Anticommuting sets for a compass model in a field on an infinite decorated chain of three sites per cell

Each site has a spin ½ with Pauli matrices X, Y, Z, and a string is a product of these. H is the sum of h over all shifts of the site numbers by multiples of 3. Enclose the ground-state energy per cell, e₀, for
  (a) h = −Z₁Z₂ − X₁X₃ − Y₁Y₄ − 2Y₂Y₃ + 2X₂X₅ − 2Z₁ − Z₂ − Z₃
  (b) h = −2Y₁Y₂ − 2X₁X₃ − 2Z₁Z₄ − 2Z₂Z₃ − 2X₂X₅ − Z₁ − Z₂ − Z₃
  (c) h = −Y₁Y₂ + X₁X₃ − Z₁Z₄ + Z₂Z₃ − X₂X₅ − X₁ − X₂ − 2X₃

Bounds are rounded outwards (lower ones down, upper ones up). Percentages come from the rounded numbers as printed.

(a) Giving each term its own lowest eigenvalue, e₀ ≥ −11. After averaging the state over shifts, a string and its shifts have the same mean. These terms anticommute:
  Z₁Z₂ with X₁X₃, Y₁Y₄, Y₂Y₃, X₂X₅
  X₁X₃ with Y₁Y₄, Y₂Y₃, Z₁, Z₃
  Y₁Y₄ with Z₁, Z₄Z₅, X₄X₆, Z₄
  Y₂Y₃ with X₂X₅, Z₂, Z₃
  X₂X₅ with Z₂, Z₄Z₅, Y₅Y₆, Z₅
A sum Σ aP of mutually anticommuting strings squares to Σ a², so it is at least −√(Σ a²). Splitting the terms into such groups,
  −2Z₁ − X₁X₃ − Y₁Y₄ ≥ −√(4 + 1 + 1) = −√6
  −Z₁Z₂ − 2Y₂Y₃ + 2X₂X₅ ≥ −√(1 + 4 + 4) = −3
  −Z₂ − Z₃ ≥ −2 (term by term)
and e₀ ≥ −5 − √6 ≥ −7.4495.

Putting a = ⟨P⟩ gives Σ⟨P⟩² ≤ 1 on any such set. These inequalities can be added with weights, even where the sets overlap. The weighted sets
  3 × {X₁X₃, Y₂Y₃, Z₃}
  6 × {X₁X₃, Y₁Y₄, Z₁}
  4 × {Z₁Z₂, Y₂Y₃, X₂X₅}
  4 × {Y₂Y₃, X₂X₅, Z₂}
add up to 4⟨Z₁Z₂⟩² + 9⟨X₁X₃⟩² + 6⟨Y₁Y₄⟩² + 11⟨Y₂Y₃⟩² + 8⟨X₂X₅⟩² + 6⟨Z₁⟩² + 4⟨Z₂⟩² + 3⟨Z₃⟩² ≤ 17. By Cauchy–Schwarz, with each squared coupling divided by its coefficient in that sum,
  ⟨h⟩² ≤ 17·(1/4 + 1/9 + 1/6 + 4/11 + 4/8 + 4/6 + 1/4 + 1/3) = 8891/198,
so e₀ ≥ −6.7011.

For an upper bound, take the state (unnormalized, with Z = 1 on ↑), repeated every three sites:
  7|↑↑↑⟩ − 2|↑↓↓⟩ + |↓↑↓⟩ on sites 1, 2 and 3, with ⟨Y₁⟩ = ⟨X₂⟩ = 0, ⟨Z₁⟩ = 26/27, ⟨Z₂⟩ = 23/27, ⟨Z₃⟩ = ⟨Z₁Z₂⟩ = 22/27, ⟨X₁X₃⟩ = 7/27, ⟨Y₂Y₃⟩ = 14/27
A term's mean is the product of its parts' means in the blocks. This gives ⟨h⟩ = −22/27 − 7/27 − 2·(14/27) − 2·(26/27) − 23/27 − 22/27 = −154/27 ≤ −5.7037.

Hence −6.7011 ≤ e₀ ≤ −5.7037, a gap of 17% of the trial energy's depth below the spectrum's mean (at 0). A ring of 12 sites gives −6.274 (uncertified).

(b) Term by term, e₀ ≥ −13. These terms anticommute:
  Y₁Y₂ with X₁X₃, Z₁Z₄, Z₂Z₃, X₂X₅, Z₁, Z₂
  X₁X₃ with Z₁Z₄, Z₂Z₃, Z₁, Z₃
  Z₁Z₄ with Y₄Y₅, X₄X₆
  Z₂Z₃ with X₂X₅
  X₂X₅ with Z₂, Y₄Y₅, Z₅Z₆, Z₅
Grouping the terms,
  −2Y₁Y₂ − 2X₁X₃ − 2Z₁Z₄ ≥ −√(4 + 4 + 4) = −2√3
  −2Z₂Z₃ − 2X₂X₅ ≥ −√(4 + 4) = −2√2
  −Z₁ − Z₂ − Z₃ ≥ −3 (term by term)
and e₀ ≥ −3 − 2√2 − 2√3 ≥ −9.2926.

The weighted sets
  1 × {Y₁Y₂, X₁X₃, Z₁}
  1 × {X₁X₃, Z₃}
  2 × {Y₁Y₂, X₁X₃, Z₁Z₄}
  2 × {Y₁Y₂, Z₂Z₃, X₂X₅}
  1 × {Y₁Y₂, X₂X₅, Z₂}
add up to 6⟨Y₁Y₂⟩² + 4⟨X₁X₃⟩² + 2⟨Z₁Z₄⟩² + 2⟨Z₂Z₃⟩² + 3⟨X₂X₅⟩² + ⟨Z₁⟩² + ⟨Z₂⟩² + ⟨Z₃⟩² ≤ 7. By Cauchy–Schwarz,
  ⟨h⟩² ≤ 7·(4/6 + 4/4 + 4/2 + 4/2 + 4/3 + 1 + 1 + 1) = 70,
so e₀ ≥ −√70 ≥ −8.3667.

For an upper bound, take the state, repeated every three sites:
  7|↑↑↑⟩ − 3|↑↓↑⟩ + |↓↑↓⟩ − |↓↓↑⟩ − |↓↓↓⟩ on sites 1, 2 and 3, with ⟨Z₁⟩ = 55/61, ⟨X₂⟩ = −44/61, ⟨Z₂⟩ = ⟨Z₂Z₃⟩ = 39/61, ⟨Z₃⟩ = 57/61, ⟨X₁X₃⟩ = 20/61, ⟨Y₁Y₂⟩ = 14/61
This gives ⟨h⟩ = −2·(14/61) − 2·(20/61) − 2·(55/61)·(55/61) − 2·(39/61) − 2·(−44/61)·(−44/61) − 55/61 − 39/61 − 57/61 ≤ −7.5353.

Hence −8.3667 ≤ e₀ ≤ −7.5353, a gap of 11% of the trial energy's depth below the spectrum's mean (at 0). A ring of 12 sites gives −7.861.

(c) Term by term, e₀ ≥ −9. These terms anticommute:
  Y₁Y₂ with X₁X₃, Z₁Z₄, Z₂Z₃, X₂X₅, X₁, X₂
  X₁X₃ with Z₁Z₄, Z₂Z₃
  Z₁Z₄ with X₁, Y₄Y₅, X₄X₆, X₄
  Z₂Z₃ with X₂X₅, X₂, X₃
  X₂X₅ with Y₄Y₅, Z₅Z₆
Grouping the terms,
  −Y₁Y₂ + X₁X₃ − Z₁Z₄ ≥ −√(1 + 1 + 1) = −√3
  −2X₃ + Z₂Z₃ ≥ −√(4 + 1) = −√5
  −X₁ − X₂ − X₂X₅ ≥ −3 (term by term)
and e₀ ≥ −3 − √3 − √5 ≥ −6.9682.

The weighted sets
  1 × {Y₁Y₂, Z₂Z₃, X₂}
  2 × {Z₂Z₃, X₃}
  1 × {Y₁Y₂, X₁X₃, Z₁Z₄}
  1 × {Y₁Y₂, Z₁Z₄, X₁}
  1 × {Y₁Y₂, Z₂Z₃, X₂X₅}
add up to 4⟨Y₁Y₂⟩² + ⟨X₁X₃⟩² + 2⟨Z₁Z₄⟩² + 4⟨Z₂Z₃⟩² + ⟨X₂X₅⟩² + ⟨X₁⟩² + ⟨X₂⟩² + 2⟨X₃⟩² ≤ 6. By Cauchy–Schwarz,
  ⟨h⟩² ≤ 6·(1/4 + 1 + 1/2 + 1/4 + 1 + 1 + 1 + 4/2) = 42,
so e₀ ≥ −√42 ≥ −6.4808.

For an upper bound, take the state, repeated every three sites:
  6|↑↑↑⟩ + 7|↑↑↓⟩ + 7|↑↓↑⟩ + 6|↑↓↓⟩ + |↓↑↑⟩ + |↓↑↓⟩ − |↓↓↑⟩ − |↓↓↓⟩ on sites 1, 2 and 3, with ⟨X₁⟩ = ⟨X₁X₃⟩ = 0, ⟨Z₁⟩ = 83/87, ⟨X₂⟩ = 82/87, ⟨X₃⟩ = 86/87, ⟨Y₁Y₂⟩ = 26/87, ⟨Z₂Z₃⟩ = −13/87
This gives ⟨h⟩ = −26/87 − (83/87)·(83/87) − 13/87 − (82/87)·(82/87) − 82/87 − 2·(86/87) ≤ −5.1663.

Hence −6.4808 ≤ e₀ ≤ −5.1663, a gap of 25% of the trial energy's depth below the spectrum's mean (at 0). A ring of 12 sites gives −5.202.